Boundary terms in a cluster bound for the spinless t–V model on a chain with hexagons and four sites per cell at n = 1/2

Spinless fermions move on an infinite one-dimensional lattice with sites A, B, C and D in each cell. Each cell's bonds, with the far end's cell offset in brackets, are of three types:
  α: A–B
  β: A–C, A–D
  γ: C–D(1), D–C(1)
Coordination numbers are 3 for A, C and D, and 1 for B.

  H = Σ_bonds [−t T_ij + V q_i q_j],

with T_ij = c†_i c_j + h.c. and q_i = n_i − ½. Here t = 1 and V = −0.5. There are n = 1/2 fermions per site, or 2 per cell, and e is the ground-state energy per site.

Take the cluster A0 C0 A1 B1 C1 D1 C2, with sites numbered 1 to 7 in that order. Sites are named by position, so B1 is site B of cell 1. Which equalities between the means of equivalent operators raise its lower bound on e most, starting from equal weights?

Bounds are rounded outwards (lower ones down, upper ones up). Gaps and percentages come from the printed numbers.

Averaging a ground state over the lattice's symmetries keeps its energy and gives equivalent terms equal means. The equivalent sites are C ~ D. So if a cluster operator h has the same total coefficient, for each type of term, as one cell of H, then 4e = ⟨h⟩, which is at least the lowest level λ of h over all sectors of particle number. Particle–hole symmetry makes a chemical potential unnecessary. A cluster's means refer to the lowest state of h, or to a mixture if there are several. The cluster has the bonds α 34, β 12 35 36, γ 26 67. Equal weights give
  h = −(T_26 + T_34 + T_67) − (2/3)(T_12 + T_35 + T_36) − 0.5(q_2 q_6 + q_3 q_4 + q_6 q_7) − (1/3)(q_1 q_2 + q_3 q_5 + q_3 q_6),
and e ≥ −0.7394. The largest sector has 35 states. Some of the means that should agree are (uncertified)
  T_12 0.842, T_35 0.555, T_36 0.285;
  q_1 q_2 −0.173, q_3 q_5 −0.065, q_3 q_6 −0.012;
  T_26 0.524, T_67 0.798;
  q_2 q_6 −0.056, q_6 q_7 −0.155.

Upper bounds come from trial states. Uncorrelated sites, filled at random, have energy 0. A Hartree–Fock state with about equal densities on equivalent sites gives e ≤ −0.6330. Matrix-product states of bond dimension 16, 40 and 100 give e ≤ −0.6309, −0.6351 and −0.6360. A gap is the distance from a lower bound to −0.6360, relative to the energy 0.6360 gained over the uncorrelated sites.

If operators F and G are equivalent in the lattice, a multiple of F − G may be added to h, and the best one forces ⟨F⟩ = ⟨G⟩. For the five types of operator whose means disagree most, among simple ones on up to three orbitals, imposing just the most violated relation gives
  T_12 − T_36, with mean 0.557: e ≥ −0.6834;
  T_67 − T_26, with mean 0.274: e ≥ −0.7300;
  q_3 q_6 − q_1 q_2, with mean 0.161: e ≥ −0.7032;
  q_6 T_23 − q_2 T_16, with mean 0.160: e ≥ −0.7050;
  T_24 − T_47, with mean 0.133: e ≥ −0.7387.
Each step below makes such trials and keeps the best, reoptimizing all coefficients. An arrow is a translation, and ~ another symmetry.
step | F | G | their sites | ⟨F⟩, ⟨G⟩ before | both after | lower bound | its rise as a share of the starting gap
1 | T_12 | T_36 | A0 C0 ~ A1 D1 | 0.842, 0.285 | 0.459 | −0.6834 | 54%
2 | T_57 | T_25 | C1 C2 → C0 C1 | 0.200, −0.567 | −0.188 | −0.6834 | 0%
3 | q_1 q_2 | q_3 q_5 | A0 C0 → A1 C1 | −0.018, −0.055 | −0.040 | −0.6823 | 1.1%
4 | q_3 q_5 | q_3 q_6 | A1 C1 ~ A1 D1 | −0.040, −0.052 | −0.048 | −0.6819 | 0.4%
5 | T_35 | T_36 | A1 C1 ~ A1 D1 | 0.492, 0.479 | 0.484 | −0.6818 | 0.1%
6 | q_1 T_45 | q_1 T_46 | A0 B1 C1 ~ A0 B1 D1 | 0.035, 0.003 | 0.002 | −0.6818 | 0%
7 | q_1 q_5 | q_3 q_7 | A0 C1 → A1 C2 | −0.001, −0.010 | −0.007 | −0.6818 | 0%

Steps 2, 6 and 7 bring in operators that h did not contain. Rounded to three decimals, which removes step 2, the final certificate adds to h
  0.667(T_12 − T_36) + 0.333(q_1 q_2 − q_3 q_5) + 0.314(q_3 q_5 − q_3 q_6) + 0.036(T_35 − T_36) + 0.016(q_1 T_45 − q_1 T_46) + 0.022(q_1 q_5 − q_3 q_7).
With 0, 1, 2, … fermions the lowest levels are about −0.63, −2.16, −2.727, −2.727, −2.727, −2.727, −2.16, −0.63. The proved minimum gives e ≥ −2.7273/4 ≥ −0.6819. A separate certificate, not shown, has less rounded coefficients, and its own minimum over all particle numbers gives −0.6818.

Optimizing the weights of H's terms imposes 6 relations and gives −0.6818. Whole families add to that:
family | more relations | lower bound | share of that gap closed
+ the families on up to two orbitals together | 8 | −0.6818 | 0%
+ the families on up to three orbitals together | 25 | −0.6816 | 0.4%
The families q_i q_j, q_k T_ij and T_ij, with 25 relations in all, gain next to nothing alone and have no row. The last row took 0.4 s from a warm start, and the seven chosen relations reach 99.7% of its gain over their starting point.

The gap 0.0456 of the best bound splits among the terms of H by the difference of their uncertified means:
term | coefficient per site | mean in the bound | in the best trial state | part of the gap
T_ij on α bonds | −0.25 | 0.7233 | 0.7485 | −0.006
q_i q_j on α bonds | −0.125 | −0.1243 | −0.1344 | 0.001
T_ij on β bonds | −0.5 | 0.4841 | 0.4437 | 0.020
q_i q_j on β bonds | −0.25 | −0.0476 | −0.0386 | −0.002
T_ij on γ bonds | −0.5 | 0.6152 | 0.5380 | 0.039
q_i q_j on γ bonds | −0.25 | −0.0857 | −0.0621 | −0.006

Result: −0.6816 ≤ e ≤ −0.6360, a gap of 7.2%. The lower bound comes from adding the families on up to three orbitals together, by a separate certificate that is not shown.